The quantum defect of the 1s ns series around a charge 6 with an inner particle of mass 5 and charge −1

In atomic units and in the continuum, with a fixed centre, H = p₁²/10 + p₂²/2 − 6/r₁ − 6/r₂ + 1/r₁₂. Write its levels with L = 0 and even parity as −90 + εₙ, for n = 1, 2, …, and bound εₙ.

Final and intermediate bounds are rounded outwards (lower ones down, upper ones up), with their coefficients rounded in the safe direction. Gaps come from the printed bounds.

1. Projection. Let P put particle 1 in e^(−30r), at −90. States orthogonal to P lie above −45/2 − 18 = −81/2 even without repulsion. As ⟨r₁²⟩ = 1/300 ≤ 0.0578², Pr₁₂P ≤ √(r² + 0.0578²)P, with r = r₂. By Cauchy–Schwarz 1/r₁₂ ≥ P(Pr₁₂P)⁻¹P, so the εₙ lie above the s levels of V = −6/r + 1/√(r² + 0.0578²).

2. Tangents. With y = r/0.0578, the repulsion is 0.0578f(y)/r², where f = y²/√(1 + y²). Its slope y(y² + 2)/(1 + y²)^(3/2) rises until y = √2 and then stays above 1, so f lies above its tangents of slope at most 1, whose coefficients are rounded down here. Each gives a Coulomb potential with a 1/r² term, which is solved by lowering ℓ and n by some δ. The rows include the best of six tangents tried.
At y = 8/15, the line 0.836y − 0.196 gives V ≥ −5.164/r − 0.0114/r², δ = 0.5 − √(0.5² − 0.0228) ≤ 0.0234 and ε₁ ≥ −5.164²/(2·0.9766²) ≥ −13.981.
At y = 3/4, the line 0.984y − 0.288 gives V ≥ −5.016/r − 0.0167/r², δ = 0.5 − √(0.5² − 0.0334) ≤ 0.0346 and ε₁ ≥ −5.016²/(2·0.9654²) ≥ −13.499.
At y² = (√5 − 1)/2, the line y − 0.301 gives V ≥ −5/r − 0.0174/r², δ = 0.5 − √(0.5² − 0.0348) ≤ 0.0362 and ε₁ ≥ −5²/(2·0.9638²) ≥ −13.457.

3. Trial states. The cloud of e^(−30r) has the potential 1/r − (30 + 1/r)e^(−60r) < 1/r. So outer orbitals of charge 5 give εₙ ≤ −25/(2n²), by min–max. For e^(−5r) the exponential term takes off a further (1/7)³·(30 + 35) ≥ 0.18, so ε₁ ≤ −25/2 − 0.18 = −12.68.

Result: −13.457 ≤ ε₁ ≤ −12.68. Relative to the fully screened binding energy, 25/2, the gaps are 10.4% (slope 0.836), 6.6% (slope 0.984) and 6.2% (slope 1). Higher up, with the best of these lines each time:
−3.25 ≤ −5²/(2·1.9638²) ≤ ε₂ ≤ −25/8 ≤ −3.12
−1.424 ≤ −5²/(2·2.9638²) ≤ ε₃ ≤ −25/18 ≤ −1.388
−0.5074 ≤ −5²/(2·4.9638²) ≤ ε₅ ≤ −1/2 = −0.5
−0.03137 ≤ −5²/(2·19.9638²) ≤ ε₂₀ ≤ −1/32 = −0.03125
Every member's quantum defect lies between 0 and 0.0362.